Completing the square for a Hulthén potential with exponential terms

(a) A particle in three dimensions has H = −∇² + V with V = −2/(e^r − 1) − 4e^(−r) (ħ²/2m = 1). E₀ is its lowest energy. Bound E₀ from below by factorizing H, and from above by a trial state.
(b) As in (a), with V = −4/(e^r − 1) − 4e^(−r).
(c) As in (a), with V = −16/(e^r − 1) − 4e^(−r).

Bounds are rounded outwards (lower ones down, upper ones up). Gaps, and the percentages by which bounds miss, come from the rounded numbers as printed.

(a) The ground state has no node, so work among s states. On u = rψ, with u(0) = 0, H acts as −u″ + Vu. Put z = 1 − e^(−r) ∈ (0, 1), so that z′ = 1 − z and V = −2/z − 2 + 4z.

For real W(r), integrating ‖u′ + Wu‖² by parts gives H = A†A + U, with A = d/dr + W and U = V + W′ − W² (it is enough to treat u that vanish near r = 0). As A†A ≥ 0, E₀ ≥ inf U, and a number lies under U if the difference can be written with no negative term.

With W = a/z + b, U = −(a² + a)/z² + (−2ab + a − 2)/z − b² − 2 + 4z, and inf U is largest near a = −1.00 and b = 2.00. For W = 2 − 1/z,
  W′ = 1/z² − 1/z and W² = 1/z² − 4/z + 4
  U = 1/z − 6 + 4z
  z(U + 2) = 1 − 4z + 4z² = 4(z − 1/2)² ≥ 0
so E₀ ≥ −2.

Upper bound. The mean energy of any trial state is at least E₀. The state u = z e^(−ar) has ⟨zⁿ⁺¹⟩/⟨zⁿ⟩ = (n + 3)/(2a + n + 3), and kinetic energy a(a + 1). So ⟨H⟩ = a(a + 1) − 2(a + 1) − 2 + 12/(2a + 3), which has a minimum near a = 0.986, and a = 1 gives E₀ ≤ 2 − 4 − 2 + 12/5 = −8/5 = −1.6.

A more flexible state does better. Take u = (1 + z)φ with φ = z e^(−5r/4), so that u′/φ = 1/z − 1/4 − 13z/4. Averaging over the normalized φ², ⟨zⁿ⁺¹⟩/⟨zⁿ⟩ = 2(n + 3)/(2n + 11), so ⟨1/z²⟩ = 63/8, ⟨1/z⟩ = 9/4, ⟨z⟩ = 6/11, ⟨z²⟩ = 48/143 and ⟨z³⟩ = 32/143. Then
  norm = ⟨1 + 2z + z²⟩ = 1 + 12/11 + 48/143 = 347/143
  kinetic = ⟨1/z² − 1/(2z) − 103/16 + 13z/8 + 169z²/16⟩ = 63/8 − 9/8 − 103/16 + 39/44 + 39/11 = 835/176
  potential = ⟨−2/z − 6 − 2z + 6z² + 4z³⟩ = −9/2 − 6 − 12/11 + 288/143 + 128/143 = −191/22
and E₀ ≤ (835/176 − 191/22)/(347/143) = −9009/5552 < −1.6226.

So −2.0000 ≤ E₀ ≤ −1.6226, a gap of 23% of the binding energy. Numerically (uncertified) E₀ ≈ −1.62334. On the same scale the lower bound misses it by 23%, and the upper bounds −1.6000 and −1.6226 by 1.4% and 0.046%. In the numerical state, ⟨A†A⟩ makes up 6% of E₀ + 2 and ⟨U + 2⟩ the other 94%.

(b) Put z = 1 − e^(−r) ∈ (0, 1), so that z′ = 1 − z and V = 4z − 4/z.

With W = a/z + b, U = −(a² + a)/z² + (−2ab + a − 4)/z − b² + 4z, and inf U is largest near a = −1.00 and b = 2.76. For W = 11/4 − 1/z,
  W′ = 1/z² − 1/z and W² = 1/z² − 11/(2z) + 121/16
  U = 1/(2z) − 121/16 + 4z
  z(U + 19/4) = 1/2 − 45z/16 + 4z² = 4(z − 45/128)² + 23/4096 ≥ 0
so E₀ ≥ −19/4 = −4.75.

Upper bound. The state u = z e^(−ar) has ⟨zⁿ⁺¹⟩/⟨zⁿ⟩ = (n + 3)/(2a + n + 3), and kinetic energy a(a + 1). So ⟨H⟩ = a(a + 1) − 4(a + 1) + 12/(2a + 3), which has a minimum near a = 1.78, and a = 7/4 gives E₀ ≤ 77/16 − 11 + 24/13 = −903/208 < −4.341.

So −4.750 ≤ E₀ ≤ −4.341, a gap of 9.4% of the binding energy. Numerically (uncertified) E₀ ≈ −4.3537. On the same scale the lower bound misses it by 9.1%, and the upper by 0.29%. In the numerical state, ⟨A†A⟩ makes up 3% of E₀ + 19/4 and ⟨U + 19/4⟩ the other 97%.

(c) Put z = 1 − e^(−r) ∈ (0, 1), so that z′ = 1 − z and V = −16/z + 12 + 4z.

With W = a/z + b, U = −(a² + a)/z² + (−2ab + a − 16)/z + 12 − b² + 4z, and inf U is largest near a = −1.00 and b = 8.53. For W = 213/25 − 1/z,
  W′ = 1/z² − 1/z and W² = 1/z² − 426/(25z) + 45369/625
  U = 1/(25z) − 37869/625 + 4z
  z(U + 299/5) = 1/25 − 494z/625 + 4z² = 4(z − 1/10)² + 6z/625 ≥ 0
so E₀ ≥ −299/5 = −59.8.

Upper bound. The state u = z e^(−ar) has ⟨zⁿ⁺¹⟩/⟨zⁿ⟩ = (n + 3)/(2a + n + 3), and kinetic energy a(a + 1). So ⟨H⟩ = a(a + 1) − 16(a + 1) + 12 + 12/(2a + 3), which has a minimum near a = 7.54, and a = 15/2 gives E₀ ≤ 255/4 − 136 + 12 + 2/3 = −715/12 < −59.5833.

So −59.8000 ≤ E₀ ≤ −59.5833, a gap of 0.36% of the binding energy. Numerically (uncertified) E₀ ≈ −59.58505. On the same scale the lower bound misses it by 0.36%, and the upper by 0.0029%. In the numerical state, ⟨A†A⟩ makes up under 1% of E₀ + 299/5 and ⟨U + 299/5⟩ the rest.